Relaxation rate of a kinetically constrained spin chain

In equilibrium the sites of an infinite chain independently hold 0 or 1, with probabilities 2/5 and 3/5. Site i is redrawn at rate 1 in the surroundings 0·01, 1·00, 1·01, 1·11 and at rate 2 in the surroundings 0·11, 1·10 (the dot is site i), and is frozen otherwise. Bound the generator's gap Δ.

All bounds are rounded outwards (lower ones down, upper ones up). The percentage width comes from the printed bounds.

Minus the generator is H = Σhᵢ, where hᵢ = g(1 − average over site i), and the rate g depends on the context, which is written with a dot for that site. A site with 11 on its right is always mobile, so that string can spread to free any site, and only constants are invariant.

On 2 free sites (in parentheses) between fixed ones, the slowest blocks of H are
0(00,01)01 (and 2 more with this spectrum): [[3,−3], [−2,2]]/5, eigenvalues 0, 1
0(00,01,10,11)10: [[3,0,−3,0], [0,6,0,−6], [−2,0,8,−6], [0,−4,−4,8]]/5, characteristic polynomial x(25x³ − 125x² + 172x − 60), eigenvalues 0, 0.534, 1.53, 2.93
1(00,01,10,11)00: [[3,0,−3,0], [0,6,0,−6], [−2,0,5,−3], [0,−4,−2,6]]/5, characteristic polynomial x(5x − 2)(5x² − 18x + 15), eigenvalues 0, 2/5, (9 − √6)/5, (9 + √6)/5
1(00,01,10,11)01: [[6,−3,−3,0], [−2,8,0,−6], [−2,0,5,−3], [0,−4,−2,6]]/5, characteristic polynomial x(x − 1)(5x² − 20x + 18), eigenvalues 0, 1, (10 − √10)/5, (10 + √10)/5
1(00,01,10,11)10: [[3,0,−3,0], [0,3,0,−3], [−2,0,8,−6], [0,−2,−4,6]]/5, characteristic polynomial x(x − 1)(5x² − 15x + 6), eigenvalues 0, (15 − √105)/10, 1, (15 + √105)/10

On 3 free sites, the slowest blocks of H are
0(000,001,010,011,100,101,110,111)01: [[3,−3,0,0,0,0,0,0], [−2,5,0,0,0,−3,0,0], [0,0,3,−3,0,0,0,0], [0,0,−2,8,0,0,0,−6], [0,0,0,0,6,−3,−3,0], [0,−2,0,0,−2,10,0,−6], [0,0,0,0,−2,0,5,−3], [0,0,0,−4,0,−4,−2,10]]/5, characteristic polynomial x(x − 1)(5x − 6)(125x⁵ − 975x⁴ + 2615x³ − 2889x² + 1214x − 162), eigenvalues 0, 0.260, 0.449, 1, 6/5, …
0(001,010,011,100,101,110,111)00: [[3,0,0,0,−3,0,0], [0,3,−3,0,0,0,0], [0,−2,8,0,0,0,−6], [0,0,0,3,0,−3,0], [−2,0,0,0,8,0,−6], [0,0,0,−2,0,5,−3], [0,0,−4,0,−4,−2,10]]/5, characteristic polynomial x(5x − 2)(5x − 9)(625x⁴ − 3625x³ + 6275x² − 3905x + 702), eigenvalues 0, 0.302, 2/5, 0.813, 1.38, …
1(000,001,010,011,100,101,110,111)00: [[3,0,0,0,−3,0,0,0], [0,3,0,0,0,−3,0,0], [0,0,9,−3,0,0,−6,0], [0,0,−2,5,0,0,0,−3], [−2,0,0,0,5,0,−3,0], [0,−2,0,0,0,8,0,−6], [0,0,−4,0,−2,0,9,−3], [0,0,0,−2,0,−4,−2,8]]/5, eigenvalues 0, 0.235, 0.462, 1, 1.13, …

A short certificate, checked exactly, is M = 0.08{h₁,h₂} + 0.36{h₂,h₃} + 0.4{h₃,h₄} + 0.16{h₄,h₅} + 0.26{h₁,h₃} + 0.4{h₂,h₄} + 0.34{h₃,h₅} + 0.4{h₁,h₄} + 0.6{h₂,h₅} + {h₁,h₅} + ΣᵢΣ_P aᵢ(P) g(P) Pᵢ ≥ 0, where h = Σg(P) P, with one projector P for each context:
context | g | a₁, a₂, a₃, a₄, a₅ | g − Σa
0·01 | 1 | 0.08, 0.11, 0.4, 0.2, 0.16 | 0.05
0·11 | 2 | 0.3, 0.53, 0.8, 0.2, 0.12 | 0.05
1·00 | 1 | 0.04, 0.2, 0.36, 0.27, 0.08 | 0.05
1·01 | 1 | 0.1, 0.2, 0.4, 0.2, 0.05 | 0.05
1·10 | 2 | 0.04, 0.59, 0.69, 0.5, 0.13 | 0.05
1·11 | 1 | −0.05, −0.4, 0.05, 1, 0.35 | 0.05
The anticommutators have total weight 1 at each distance up to 4, as in H², and farther terms commute and have products ≥ 0. So the translates of M add up to at most H² − 0.05H, and Δ ≥ 0.05.

Upper bounds. A test function Σₓe^(ikx)uₓ gives Δ ≤ f/S, its Dirichlet form over its variance, per site. Below, [w] is 1 where the string w occurs and 0 elsewhere. For u = [000000] at k = 0, f sums probability × rate × |change|² over one direction of each move that contributes: 00000(1→0)01 576/390625 × 2/5 × 4; 00000(1→0)11 864/390625 × 4/5 × 1; 10000(1→0)01 864/390625 × 2/5 × 1; 1(1→0)00000 288/78125 × 2/5 × 1. S is the Fourier sum of the covariances at all distances, and both come from unrounded values. The best few distinct bounds from each length of string, with k the best multiple of π/2 or π/3 for each u:
u | mean | covariance at distance 0, 1, … | k | S | f | Δ ≤
[0] | 2/5 | 6/25 | 0 | 6/25 | 846/3125 | 141/125
[00] | 4/25 | 84/625, 24/625 | 0 | 132/625 | 684/3125 | 57/55
[10] | 6/25 | 114/625, −36/625 | π | 186/625 | 234/625 | 39/31
[000] | 8/125 | 936/15625, 336/15625, 96/15625 | 0 | 72/625 | 1584/15625 | 22/25
[100] | 12/125 | 0.0868, −144/15625, −144/15625 | π/2 | 1644/15625 | 2124/15625 | 177/137
[0000] | 16/625 | 0.0249, 0.00958, 0.00344, 0.000983 | 0 | 20688/390625 | 3168/78125 | 330/431
[00000] | 32/3125 | 0.0101, 0.00399, 0.00153, 0.000551, … | 0 | 220704/9765625 | 6336/390625 | 150/209
[000000] | 64/15625 | 0.00408, 0.00162, 0.000639, 0.000245, … | 0 | 2274624/244140625 | 12672/1953125 | 250/359
Optimizing u on 2, 3, 7, 9 sites (2, 4, 64, 256 parameters, 0.3 s) gives Δ ≤ 0.992, 0.837, 0.473, 0.425 at k = 0.

Lower bounds. Let εₘ be the least nonzero level of m consecutive terms with the worst fixed boundary. Terms more than 2 apart commute, so their products are ≥ 0, and ‖h‖ ≤ 2. Squaring the block and adding its translates, as Knabe did, then gives Δ ≥ (mεₘ − 2² × 2)/(m − 2), which no length below makes positive. More flexibly, a semidefinite program makes Σᵢⱼhᵢhⱼ/(m − |i − j|) − γΣhᵢ/m + Y⊗1 − 1⊗Y ≥ 0 on the block, where Y acts on the excited states of m − 1 terms, within each class of strings that they connect. Over all translates Y cancels and only distant products are missing, so H² ≥ γH and Δ ≥ γ.
m | largest matrix | εₘ ≥ | that boundary | unknowns in Y | γ | seconds
3 | 8 | 0.2346 | 1…00 | 39 | fails (≈ −0.30) | 0.03
4 | 16 | 0.1788 | 1…00 | 217 | 0.0719 | 0.06
5 | 32 | 0.1472 | 1…00 | 945 | 0.0728 | 0.3
6 | 64 | 0.1281 | 1…00 | 3937 | 0.0728 | 11
7 | 128 | 0.1157 | 1…00 | – | not run | 0.05
8 | 256 | 0.1071 | 1…00 | – | not run | 0.2

What mattered at m = 5. Each version of that inequality is limited by a worst block state (uncertified), whose products at distance 0, 1, … add up to about the best γ, in units of its energy. With Y = 0 it has 20, 2, 54, 3, 21% of its energy on successive terms, whereas Y forces equal shares.
version | % of its energy in the leading contexts | products by distance | γ
Y = 0 | 0·01: 73, 0·11: 12, 1·10: 6, 1·11: 4, the rest: 5 | 1.186, −0.176, −1.294, 0.075, 0.036 | none
no products beyond distance 2 | 0·01: 53, 0·11: 23, 1·10: 10, 1·11: 8, the rest: 6 | 1.333, −0.274, −1.136 | none
full | 1·00: 94, 1·10: 5, 1·01: 1, the rest: <1 | 1.0479, −1.0409, 0.0557, 0.0098, 0.0004 | 0.0728

So 0.0728 ≤ Δ ≤ 0.425, a width of 83% of the upper bound.